Stacking of close-packed layers, with J₁, J₂, J₃, J₅, K and L

An infinite stack of close-packed layers has each layer in position A, B or C, unlike the one below. Let σᵢ = +1 if the step to layer i is A→B, B→C or C→A, and −1 otherwise. The energy is the sum over i of w = −J₁σᵢ₋₁σᵢ − J₂σᵢ₋₂σᵢ − J₃σᵢ₋₃σᵢ − J₅σᵢ₋₅σᵢ − Kσᵢ₋₃σᵢ₋₂σᵢ₋₁σᵢ − Lσᵢ₋₅σᵢ₋₄σᵢ₋₁σᵢ. Bound the least energy per layer, E₀, over all sequences, for (J₁, J₂, J₃, J₅, K, L) = (−4, 4, 3, −6, −4, −6), (−9, −3, 2, 8, 1, 3) and (4, −4, −2, −5, −3, −2).

Call a layer h if its two neighbours have the same position, and c otherwise. Then σ changes sign exactly at the h layers, so the letters fix every term. A sequence is a walk v → v′ on 16 states, the last four symbols, and w(x) is the cost of appending x. For any function u, u(v′) − u(v) telescopes, so E₀ ≥ min [w + u(v′) − u(v)] over all steps. Any cycle's mean cost is an upper bound, and the best u reaches the minimum mean cycle.

For (−4, 4, 3, −6, −4, −6), no step is cheaper than appending h to chch, so E₀ ≥ −4 − 4 − 3 − 6 − 4 − 6 = −27. Howard's policy iteration chooses one step p from each state, at first the cheapest. It keeps the best cycle, reroutes the states that miss it, and solves u(v) = w − (cycle mean) + u(v′) along p. The next round takes the steps of least w + u(v′). The table gives each round's p, after rerouting, and its u.

v | w(c) | w(h) | p₁ | u₁ | p₂ | u₂
cccc | 13 | −13 | h | 20/3 | h | 30
ccch | 15 | −15 | c | 34/3 | c | 34
cchc | −1 | 1 | h | −12 | h | 10
cchh | 13 | −13 | c | 64/3 | h | 40
chcc | 1 | −1 | h | 56/3 | c | 38
chch | 27 | −27 | h | −64/3 | h | 0
chhc | 11 | −11 | h | 0 | h | 20
chhh | 1 | −1 | c | 70/3 | c | 44
hccc | −11 | 11 | c | 4 | c | 28
hcch | 15 | −15 | c | 34/3 | c | 34
hchc | −1 | 1 | h | −12 | h | 10
hchh | −11 | 11 | c | −8/3 | c | 18
hhcc | 1 | −1 | h | 56/3 | c | 38
hhch | 3 | −3 | h | 8/3 | c | 22
hhhc | −13 | 13 | c | 14 | c | 34
hhhh | 1 | −1 | c | 70/3 | c | 44

Gaps are relative to the full range of the energy per layer, from the minimum to the maximum mean cycle, 23.
Round 1: repeating (hhc) = 9R gives E₀ ≤ −25/3. A worst step, chcc → hccc, gives E₀ ≥ 1 + 4 − 56/3 = −41/3, a gap of 23%.
Round 2: repeating (hchch) = 10H gives E₀ ≤ −9. Take u = u₂. Then no excess Δ = w + u(v′) − u(v) + 9 is negative:

v | u | Δ(c) | Δ(h)
cccc | 30 | 22 | 0
ccch | 34 | 0 | 0
cchc | 10 | 36 | 0
cchh | 40 | 2 | 0
chcc | 38 | 0 | 4
chch | 0 | 46 | 0
chhc | 20 | 38 | 0
chhh | 44 | 0 | 8
hccc | 28 | 0 | 26
hcch | 34 | 0 | 0
hchc | 10 | 36 | 0
hchh | 18 | 0 | 46
hhcc | 38 | 0 | 4
hhch | 22 | 0 | 2
hhhc | 34 | 0 | 10
hhhh | 44 | 0 | 8

Δ vanishes along hchh → chhc → hhch → hchc → chch → hchh, which repeats (chchh), the polytype 10H with layers ABCBABACAB, so E₀ = (J₁ + 3J₂ − 3J₃ + 5J₅ − K + 3L)/5 = −9. The only other such cycle, (cccchhh) = 14H, shares no state with it, so there is no residual entropy. Now vary J₃ alone. As E₀ is concave, certificates at the crossings and limits (not shown) prove the whole table.

a ground state | E₀ | range
(h) = 2H | J₃ − 4 | J₃ ≤ −6
(cchhh) = 10H | (J₃ − 44)/5 | −6 ≤ J₃ ≤ 2/3
(cccchhh) = 14H | (−60 − J₃)/7 | 2/3 ≤ J₃ ≤ 3
(chchh) = 10H | (−36 − 3J₃)/5 | 3 ≤ J₃ ≤ 14/3
(chh) = 9R | (−16 − 3J₃)/3 | J₃ ≥ 14/3

For (−9, −3, 2, 8, 1, 3), no step is cheaper than appending h to hhhc, so E₀ ≥ −9 − 3 − 2 − 8 − 1 − 3 = −26.

v | w(c) | w(h) | p₁ | u₁ | p₂ | u₂
cccc | −2 | 2 | h | 30 | h | 30
ccch | 12 | −12 | h | 14 | h | 14
cchc | 20 | −20 | h | 10 | h | 10
cchh | −6 | 6 | c | 12 | c | 12
chcc | 14 | −14 | h | 24 | h | 24
chch | −4 | 4 | h | 16 | h | 16
chhc | 4 | −4 | h | 4 | h | 4
chhh | 10 | −10 | h | 0 | h | 0
hccc | 20 | −20 | h | 8 | h | 8
hcch | 2 | −2 | h | 24 | h | 24
hchc | 10 | −10 | h | 20 | h | 20
hchh | 16 | −16 | h | −2 | h | −2
hhcc | 4 | −4 | h | 34 | c | 26
hhch | 18 | −18 | h | −6 | h | −6
hhhc | 26 | −26 | h | −18 | h | −18
hhhh | 0 | 0 | c | −4 | c | −4

Gaps are relative to the full range, 138/5.
Round 1: repeating (hchhh) = 15R gives E₀ ≤ −14. The worst step, hhcc → hccc, gives E₀ ≥ 4 + 8 − 34 = −22, a gap of 29%.
Round 2: repeating (hchhh) = 15R gives E₀ ≤ −14. Take u = u₂. Then no excess Δ = w + u(v′) − u(v) + 14 is negative:

v | u | Δ(c) | Δ(h)
cccc | 30 | 12 | 0
ccch | 14 | 22 | 0
cchc | 10 | 48 | 0
cchh | 12 | 0 | 8
chcc | 24 | 12 | 0
chch | 16 | 14 | 0
chhc | 4 | 40 | 0
chhh | 0 | 6 | 0
hccc | 8 | 56 | 0
hcch | 24 | 2 | 0
hchc | 20 | 28 | 0
hchh | −2 | 36 | 0
hhcc | 26 | 0 | 8
hhch | −6 | 58 | 0
hhhc | −18 | 84 | 0
hhhh | −4 | 0 | 14

Δ vanishes along hhhh → hhhc → hhch → hchh → chhh → hhhh, which repeats (chhhh), the polytype 15R with layers ABCBCBCACACABAB, so E₀ = (3J₁ − J₂ − J₃ − 5J₅ − K − L)/5 = −14. No other cycle ties. A cheapest fault, …(chhhh) chhhchhhh (chhhh)…, pays 6 on chhh → hhhc. Now vary K alone.

a ground state | E₀ | range
(cchh) = 12R | K − 3 | K ≤ −19/2
(chhh) = 8H | −25/2 | −19/2 ≤ K ≤ −13/2
(chhhh) = 15R | (−69 − K)/5 | −13/2 ≤ K ≤ 39/4
(ch) = 4H | −6 − K | K ≥ 39/4

For (4, −4, −2, −5, −3, −2), no step is cheaper than appending c to hchh, so E₀ ≥ −4 − 4 + 2 − 5 − 3 − 2 = −16.

v | w(c) | w(h) | p₁ | u₁ | p₂ | u₂
cccc | 12 | −12 | h | −38/3 | h | 0
ccch | −10 | 10 | c | −16/3 | c | 6
cchc | −8 | 8 | c | 0 | c | 10
cchh | −2 | 2 | c | 2 | h | 6
chcc | 2 | −2 | h | 10/3 | c | 12
chch | 0 | 0 | c | 32/3 | h | 8
chhc | 2 | −2 | h | −2/3 | h | 12
chhh | −12 | 12 | c | −52/3 | c | −2
hccc | −2 | 2 | c | −10 | c | 4
hcch | −4 | 4 | c | 2/3 | c | 12
hchc | −2 | 2 | c | 6 | c | 16
hchh | −16 | 16 | c | −12 | c | 2
hhcc | 8 | −8 | h | −8/3 | h | 10
hhch | −14 | 14 | c | −10/3 | c | 8
hhhc | −12 | 12 | c | −10 | c | 4
hhhh | −6 | 6 | c | −34/3 | c | 4

Gaps are relative to the full range, 18.
Round 1: repeating (chc) = 6H gives E₀ ≤ −14/3. The worst step, chch → hchh, gives E₀ ≥ −12 − 32/3 = −68/3, a gap of 100%.
Round 2: repeating (hcccc) = 10H gives E₀ ≤ −6. Take u = u₂. Then no excess Δ = w + u(v′) − u(v) + 6 is negative:

v | u | Δ(c) | Δ(h)
cccc | 0 | 18 | 0
ccch | 6 | 0 | 16
cchc | 10 | 0 | 12
cchh | 6 | 10 | 0
chcc | 12 | 0 | 4
chch | 8 | 14 | 0
chhc | 12 | 6 | 0
chhh | −2 | 0 | 24
hccc | 4 | 0 | 10
hcch | 12 | 0 | 4
hchc | 16 | 0 | 0
hchh | 2 | 0 | 18
hhcc | 10 | 8 | 0
hhch | 8 | 0 | 14
hhhc | 4 | 0 | 22
hhhh | 4 | 0 | 12

Δ vanishes along ccch → cchc → chcc → hccc → cccc → ccch, which repeats (cccch), the polytype 10H with layers ABCABCBACB, so E₀ = (J₃ + 5J₅ − 3J₁ − J₂ − K − L)/5 = −6. The only other such cycle, (chchh) = 10H, shares no state with it, so there is no residual entropy. Now vary L alone.

a ground state | E₀ | range
(cchchhch) = 8H | L − 2 | L ≤ −7
(chchh) = 10H | (3L − 24)/5 | −7 ≤ L ≤ −2
(cccch) = 10H | (−32 − L)/5 | −2 ≤ L ≤ 9/8
(ccch) = 8H | (−11 − 2L)/2 | L ≥ 9/8